Delsarte–Yudin bounds for 26 axes on ℝP² with the Yukawa repulsion exp(−5r)/r

N = 26 undirected axes in ℝ³ act as classical particles. Two at an angle θ have the distance r = sin θ. The energy E sums exp(−5r)/r over all 325 pairs, and E₀ is its minimum.

Bounds are rounded outwards (lower ones down, upper ones up). Gaps come from the printed bounds, and shares of the gap are rounded so that they add up.

Write exp(−5r)/r as f(t), with t = cos²θ. The zonal polynomials of ℝP² are P₁ = (3t − 1)/2, P₂ = (35t² − 30t + 3)/8, P₃ = (231t³ − 315t² + 105t − 5)/16, P₄ = (6435t⁴ − 12012t³ + 6930t² − 1260t + 35)/128, P₅ = (46189t⁵ − 109395t⁴ + 90090t³ − 30030t² + 3465t − 63)/256, … By the addition theorem, each structure factor S_k = 1 + (1/13) Σ_pairs P_k(t) is a sum of squares. For h = Σ c_k P_k,
E = 338 c₀ − 13 h(1) + Σ_pairs (f − h) + 13 Σ_(k≥1) c_k S_k,
so E₀ ≥ 338 c₀ − 13 h(1) if h ≤ f and c₁, c₂, … ≥ 0.

Where should h touch f? The uniform moments are ⟨t^j⟩ = 1/3, 1/5, 1/7, 1/9, 1/11, 1/13, … If S₁ to S_m vanished, a particle's 25 partners would have Σ t^j = 26⟨t^j⟩ − 1 = 23/3, 21/5, 19/7, 17/9, 15/11, 1, … up to j = m. Rule m, the Gauss or Radau quadrature for these sums, puts w partners at each root t of a polynomial. As f's derivatives are nonnegative, its Hermite interpolant there is an h ≤ f. Each has c_k ≥ 0, and proves E₀ ≥ 13 Σ w f. The last column is the rule's own 1 + Σ w P_(m+1)(t), which no real configuration can make negative. All entries are calculated from the unrounded t and w.
m | polynomial | t (w) | f(t) | lower bound | S_(m+1)
1 | 75t − 23 | 0.307 (25) | 0.01868 | 6.07 | −8.1
2 | t(115t − 63) | 0 (11.01), 0.548 (13.99) | 0.006738, 0.05154 | 10.34 | −6.0
3 | 175t² − 135t + 12 | 0.103 (15.99), 0.669 (9.01) | 0.009254, 0.09785 | 13.38 | −4.2
4 | t(252t² − 245t + 45) | 0 (6.78), 0.246 (11.59), 0.726 (6.63) | 0.006738, 0.01498, 0.1398 | 14.906 | −2.1
5 | 2541t³ − 2835t² + 735t − 25 | 0.040 (10.3), 0.330 (8.93), 0.745 (5.78) | 0.007607, 0.02043, 0.1589 | 15.321 | 1.2
At m = 6, the rule has a root outside (0, 1). Rule 5 has S₇ = 6.3, S₈ = −2.6, S₉ = 0.64, S₁₀ = 0.56, S₁₁ = 0.90.

For an explicit h of degree 4, round the nodes to 0, 0.25, 0.25, 0.75, 0.75 (doubled where h is tangent). Calculated unrounded and shown to 5 decimals, f's divided differences are
order 0: 0.00674, 0.0152, 0.0152, 0.16417, 0.16417
order 1: 0.03386, 0.05402, 0.29793, 1.14919
order 2: 0.08065, 0.48783, 1.70251
order 3: 0.5429, 2.42937
order 4: 2.51529
h = 0.00674 + 0.03386t + 0.08065t(t − 0.25) + 0.5429t(t − 0.25)² + 2.51529t(t − 0.25)²(t − 0.75)
= 0.00674 − 0.07028t + 0.90964t² − 2.60121t³ + 2.51529t⁴
= 0.07312 + 0.25055 P₁ + 0.24144 P₂ + 0.14504 P₃ + 0.05003 P₄.
Here f − h = t(t − 0.25)²(t − 0.75)² f⁽⁵⁾(ξ)/120 ≥ 0, h(1) = 0.76018 and E₀ ≥ 14.83.

Rule 5 violates S₈ ≥ 0. Linear programs go further, with h ≤ f proved in interval arithmetic.
degree | k > 5 held at S_k ≈ 0 | nearest shells t (w) with w ≥ 0.01, uncertified | lower bound | next S_k ≤ −0.002 (k ≤ 20) | seconds
8 | 8 | 0.07 (7.93), 0.345 (8.3), 0.747 (5.69) | 15.347 | S₉ = −2.2 | 0.1
9 | 8, 9 | 0.172 (4.55), 0.373 (6.69), 0.749 (5.58) | 15.374 | S₁₀ = −1.5 | 0.09
10 | 8, 9, 10 | 0.254 (5.4), 0.411 (4.35), 0.75 (5.5) | 15.391 | S₁₃ = −0.29 | 0.1
13 | 8, 9, 10, 13 | 0.256 (5.42), 0.412 (4.29), 0.75 (5.5) | 15.391 | S₁₆ = −0.24 | 0.1
20 | 8, 9, 10, 17, 20 | 0.318 (1.35), 0.418 (3.85), 0.75 (5.49) | 15.391 | – | 0.1

The best of 1000 numerical descents has, numerically, the point group C2h, 15 kinds of site and the Delaunay coordinations 4 (×1), 5 (×8), 6 (×13), 7 (×4), with t from 2×10⁻⁵ to 0.806. Its verified energy gives 15.391 ≤ E₀ ≤ 15.577. Relative to the upper bound, the gap is 61% at degree 1, 34% at 2, 14% at 3, 4.3% at 4, 1.6% at 5, 1.5% at 8, 1.3% at 9, 1.2% at 10, 1.2% at 13 and 1.2% at 20.

Of the remaining gap of 0.186, Σ (f − h) supplies 56.6% (all shares are uncertified, and from unrounded values). Here the trial's pairs are assigned to the relaxed optimum's nearest shell in t:
r | partners, relaxed | partners, trial | share of gap
0.500 | 5.49 | 5.62 | 50.1%
0.763 | 3.85 | 2.85 | 4.9%
0.826 | 1.35 | 3.15 | under 0.1%
0.867 | 4.53 | 4 | 0.7%
0.970 | 5.09 | 3.46 | 0.5%
0.982 | 2.32 | 2.62 | 0.1%
1.000 | 2.37 | 3.31 | 0.3%
The S_k supply 43.4%, with 4.4% from those that the next table leaves out. Forbidding P_k at degree 20 adds the last column to the relative gap. A 0 means zero within the solvers' tolerance.
k | c_k | relaxed S_k | trial S_k | share of gap | loss
1 | 0.269 | 0 | 0.0016 | 3.1% | 82%
2 | 0.262 | 0 | 0.0029 | 5.4% | 54%
3 | 0.168 | 0 | 0.0036 | 4.2% | 27%
4 | 0.0754 | 0 | 0.010 | 5.4% | 11%
5 | 0.0196 | 0 | 0.041 | 5.6% | 3.0%
6 | 0 | 1.9 | 2.4 | 0% | 0
7 | 0 | 4.0 | 2.8 | 0% | 0
8 | 0.00324 | 0 | 0.42 | 9.6% | 0.27%
9 | 0.00333 | 0 | 0.24 | 5.7% | 0.19%

No slack term can exceed the gap, so a ground state has every r ≥ 0.31 (by interval bounds on the last f − h; the trial's least is 0.441) and S₁ ≤ 0.186/(13c₁) ≤ 0.054.